Sturmian bounds for H₆⁵⁺ as a piece of the face-centred cubic lattice

Nuclei 1–6, each of charge 1, are fixed at (0,0,2), (0,1,1), (1,1,0), (1,1,2), (2,1,1) and (2,2,2), in units of 2.5/√2. An electron in ℝ³, at distances r₁, …, r₆ from them, has H = −½Δ − 1/r₁ − … − 1/r₆ in atomic units. We enclose its ground energy E.

Bounds are rounded outwards (lower ones down, upper ones up), and the ratios Mv/v up for E's lower bound and down for its upper one. Gaps and percentages of −E come from the printed bounds.

The point group C₂ makes the sites within {1,6} and {2,5} equivalent. The table gives the distances Rᵢⱼ, the potential of the other charges Zⱼ, and ⟨H⟩ (rounded up) in each nucleus's own 1s orbital. Distances, overlaps and matrices are shown rounded, but used unrounded.
site | to 1 | to 2 | to 3 | to 4 | to 5 | to 6 | Σ Zⱼ/Rᵢⱼ | 1s energy
1 | 0 | 2.5 | 4.33 | 2.5 | 4.33 | 5 | 1.46 | −1.94
2 | 2.5 | 0 | 2.5 | 2.5 | 3.54 | 4.33 | 1.71 | −2.18
3 | 4.33 | 2.5 | 0 | 3.54 | 2.5 | 4.33 | 1.54 | −2.02
4 | 2.5 | 2.5 | 3.54 | 0 | 2.5 | 2.5 | 1.88 | −2.34
Site 4 gives E ≤ −2.34, and merging all 6 units of charge gives E ≥ −18.

In the inner product of −½Δ + k²/2, k/rᵢ = Σₙ Pᵢₙ/n, where Pᵢₙ projects on the n² Sturmians of shell n about site i (hydrogen orbitals, all with exponent k). So H ≥ −k²/2 exactly when K = Σ ZᵢPᵢₙ/n is at most k (Birman–Schwinger). Past shell N, replacing 1/n by 1/(N+1) raises K and gives a lower bound on E, while replacing it by 0 gives an upper bound. As Σₙ Pᵢₙ = 1, either leaves a finite matrix.

For N = 1, K ≤ 3 + ½Σ ZᵢPᵢ₁, and that sum's nonzero eigenvalues are those of Mᵢⱼ = S(Rᵢⱼ)Zⱼ, with the overlap S(R) = (1+kR)e^(−kR). For a positive v, the top one lies between the least and greatest (Mv)ᵢ/vᵢ (Collatz–Wielandt). At k = 3.55, S(2.5) = 0.0014 and the rest are under 0.0005. With v = 1 the greatest ratio is 1.006. So K ≤ 3 + 1.006/2 ≤ 3.55, and E ≥ −6.30125.
For the upper bound, K ≥ Σ ZᵢPᵢ₁. At k = 1.4, S(2.5) = 0.136, S(3.54) = 0.042, S(4.33) = 0.016 and S(5) = 0.0073. Here are M, with its columns summed over equivalent sites, and a v:
M | 1,6 | 2,5 | 3 | 4 | v | Mv/v
1 | 1.007 | 0.152 | 0.016 | 0.136 | 3 | 1.453
2 | 0.152 | 1.042 | 0.136 | 0.136 | 4 | 1.428
3 | 0.033 | 0.272 | 1 | 0.042 | 3 | 1.465
4 | 0.272 | 0.272 | 0.042 | 1 | 5 | 1.405
So K reaches 1.405 ≥ 1.4, and E ≤ −0.98.

More shells, with k tuned, give these bounds in interval arithmetic. Only functions invariant under C₂ are needed, as the ground state is positive.
N | functions | tail 6/(N+1) | lower | upper | gap/(−E) | time
1 | 4 | 3 | −6.14 | −1.00 | 204% | 30 ms
2 | 16 | 2 | −3.62 | −1.46 | 86% | 20 ms
3 | 44 | 3/2 | −2.81 | −1.94 | 34% | 30 ms
4 | 92 | 6/5 | −2.61 | −2.28 | 13% | 40 ms
6 | 276 | 6/7 | −2.545 | −2.494 | 2.0% | 0.1 s
8 | 616 | 2/3 | −2.534 | −2.513 | 0.83% | 0.4 s
12 | 1956 | 6/13 | −2.5283 | −2.5221 | 0.25% | 6.9 s
From N = 8 to 12 the gap falls like N^−3.0. The upper bound passes site 4's −2.34 by N = 6. An uncertified Ritz calculation in 294 Gaussians gives −2.5260.

A cut only misprices the weight beyond it. Here, uncertified, are the N = 12 trial state's weights ⟨Pᵢₙ⟩ in percent, the Gaussians' ⟨1/rᵢ⟩ = −∂E/∂Zᵢ, and the same derivative of the N = 2 lower bound.
site | n=1 | 2 | 3 | 4 | 5 | 6 | n>6 | ⟨1/rᵢ⟩ | at N=2
1 | 2.9 | 8.9 | 22.3 | 31.1 | 20.8 | 7.6 | 6.4 | 0.386 | 1.04
2 | 11.9 | 19.5 | 27.3 | 24.5 | 10.9 | 2.6 | 3.3 | 0.537 | 1.18
3 | 4.0 | 10.1 | 22.4 | 30.2 | 20.8 | 6.7 | 5.8 | 0.403 | 1.01
4 | 31.4 | 30.7 | 22.1 | 10.8 | 2.7 | 0.7 | 1.6 | 0.779 | 1.40
So ⟨−½Δ⟩ ≈ −2.526 + 2×0.386 + 2×0.537 + 0.403 + 0.779 ≈ 0.50. Cutting only some sites from 8 shells to 2 drops the lower bound from −2.534 to −2.818 for {1,6} (11% of −E), −2.710 for {2,5} (7.0%), −2.669 for {3} (5.4%) and −2.569 for {4} (1.4%).

Changing the charge of {1,6}, at N = 8:
charge | E
0.25 | [−1.994, −1.979]
0.5 | [−2.166, −2.149]
0.75 | [−2.346, −2.326]
1 | [−2.534, −2.513]
1.25 | [−2.738, −2.710]
1.5 | [−2.987, −2.924]
E is concave in it, with slope −2⟨1/r₁⟩. So the chords from 1 to 0.5 and 1.25 prove 0.34 ≤ ⟨1/r₁⟩ ≤ 0.450.